Is there a gap in a qutrit chain with the moves 002 ↔ 200, 110 ↔ 112 and 120 ↔ 122?

Each site of an infinite chain has the states |0⟩, |1⟩, |2⟩, and H = Σhᵢ, where hᵢ acts on 3 consecutive sites as P₁ + P₂ + P₃ + P₄, with orthogonal projectors on
P₁: 2|002⟩ − |200⟩
P₂: 2|110⟩ − |112⟩
P₃: 2|120⟩ − |122⟩
P₄: |222⟩
Bound Δ, the infimum of the positive spectrum over all finite defects and domain walls between zero-energy states.

All bounds are rounded outwards (lower ones down, upper ones up). The percentage width comes from the printed bounds.

The moves conserve the count N(1). Up to period 3, the repeating patterns on which no term acts are 0, 1, 01, 02, 12, 001, 021 and 022.

Upper bounds. H maps a finite defect in such patterns only to other shapes and positions of it, and any positive level among these is at least Δ (z is the Bloch phase per step, tried at ±1). A search of hundreds of defects for low levels gave these examples:
- …111 0 111… and …111 2 111… form a closed class, which stays in place. On it 5H = [[4,−2], [−2,1]]. Here there is 1 zero mode, and the next level is 1.
- …000 2 000… only hops, in steps of 2. On it 5H = 5 − 2z − 2z⁻¹. At z = 1 this is 1/5.
- …111 000 111… belongs to a closed class of 8 shapes, which stays in place. Here the lowest level is at most 0.01278.

On 4 sites, h₁+h₂ splits the strings on which it acts into connected classes:
0002 0200 (and 9 more with this spectrum): [[4,−2], [−2,1]]/5, eigenvalues 0, 1
0022 2002 2200 (and 1 more with this spectrum): [[4,−2,0], [−2,5,−2], [0,−2,1]]/5, eigenvalues 0, 3/5, 7/5
0222 (and 2 more with this spectrum): 1
1100 1102 1120 1122: [[4,0,−2,0], [0,4,0,−2], [−2,0,5,−2], [0,−2,−2,2]]/5, characteristic polynomial x(x − 1)(5x² − 10x + 4), eigenvalues 0, (5 − √5)/5, 1, (5 + √5)/5
1202 1222: [[4,−2], [−2,6]]/5, characteristic polynomial 5x² − 10x + 4, eigenvalues (5 − √5)/5, (5 + √5)/5
2222: 2

On 5 sites, h₁+h₂+h₃ has these lowest classes:
00222 20022 22002 22200: [[9,−2,0,0], [−2,5,−2,0], [0,−2,5,−2], [0,0,−2,6]]/5, characteristic polynomial (x − 1)(x − 2)(25x² − 50x + 17), eigenvalues (5 − 2√2)/5, 1, (5 + 2√2)/5, 2
01100 01102 01120 01122 (and 3 more with this spectrum): [[4,0,−2,0], [0,4,0,−2], [−2,0,5,−2], [0,−2,−2,2]]/5, characteristic polynomial x(x − 1)(5x² − 10x + 4), eigenvalues 0, (5 − √5)/5, 1, (5 + √5)/5
01202 01222 (and 3 more with this spectrum): [[4,−2], [−2,6]]/5, characteristic polynomial 5x² − 10x + 4, eigenvalues (5 − √5)/5, (5 + √5)/5
10020 10022 12000 12002 12200 12202: [[4,0,−2,0,0,0], [0,4,0,−2,0,0], [−2,0,5,0,−2,0], [0,−2,0,9,−2,−2], [0,0,−2,−2,2,0], [0,0,0,−2,0,1]]/5, characteristic polynomial x(5x − 3)(5x − 7)(125x³ − 375x² + 250x − 32), eigenvalues 0, 0.168, 3/5, 0.723, 7/5, …
11000 11002 11020 11022 11200 11202 11220 11222: [[4,0,0,0,−2,0,0,0], [0,8,0,0,−2,−2,0,0], [0,0,4,0,0,0,−2,0], [0,0,0,4,0,0,0,−2], [−2,−2,0,0,6,0,−2,0], [0,−2,0,0,0,5,0,−2], [0,0,−2,0,−2,0,2,0], [0,0,0,−2,0,−2,0,7]]/5, eigenvalues 0.0128, 0.464, 0.568, 4/5, …

Lower bounds. Let εₘ be the least nonzero level of m consecutive terms with open ends. Terms more than 2 apart commute, so their products are ≥ 0, and ‖h‖ ≤ 1. Squaring the block and adding its translates, as Knabe did, then gives Δ ≥ (mεₘ − 2²)/(m − 2), which no length below makes positive. More flexibly, a semidefinite program makes Σᵢⱼhᵢhⱼ/(m − |i − j|) − γΣhᵢ/m + Y⊗1 − 1⊗Y ≥ 0 on the block, where Y acts on the excited states of m − 1 terms, within each class of strings that they connect. Over all translates Y cancels and only distant products are missing, so H² ≥ γH and Δ ≥ γ.
m | largest matrix | εₘ ≥ | in the class of | unknowns in Y | γ | seconds
3 | 8 | 0.0127 | 11000 | 29 | fails (≈ −0.12) | 0.05
4 | 16 | 0.0127 | 011000 | 170 | fails (≈ −0.026) | 0.1
5 | 32 | 0.0127 | 0011000 | 842 | 0.0108 | 3
6 | 64 | 0.0127 | 00011000 | 3906 | 0.0114 | 28

What mattered at m = 5. Each version of that inequality is limited by a worst block state (uncertified), whose products at distance 0, 1, … add up to about the best γ, in units of its energy. With Y = 0 it has 40, <1, 51, ≈0, 9% of its energy on successive terms, whereas Y forces equal shares.
version | % of its energy in the leading parts of h | products by distance | γ
Y = 0 | P₁: 60, P₃: 40 | 1.000, −0.009, −1.521, 0.002, 0.0001 | none
no products beyond distance 2 | P₁: 49, P₃: 28, P₂: 14, P₄: 9 | 1.000, −0.302, −0.755 | none
full | P₁: 43, P₂: 39, P₃: 16, P₄: 2 | 1.0000, −0.3136, −0.6950, 0.0031, 0.0164 | 0.0108

So 0.0114 ≤ Δ ≤ 0.01278, a width of 11% of the upper bound.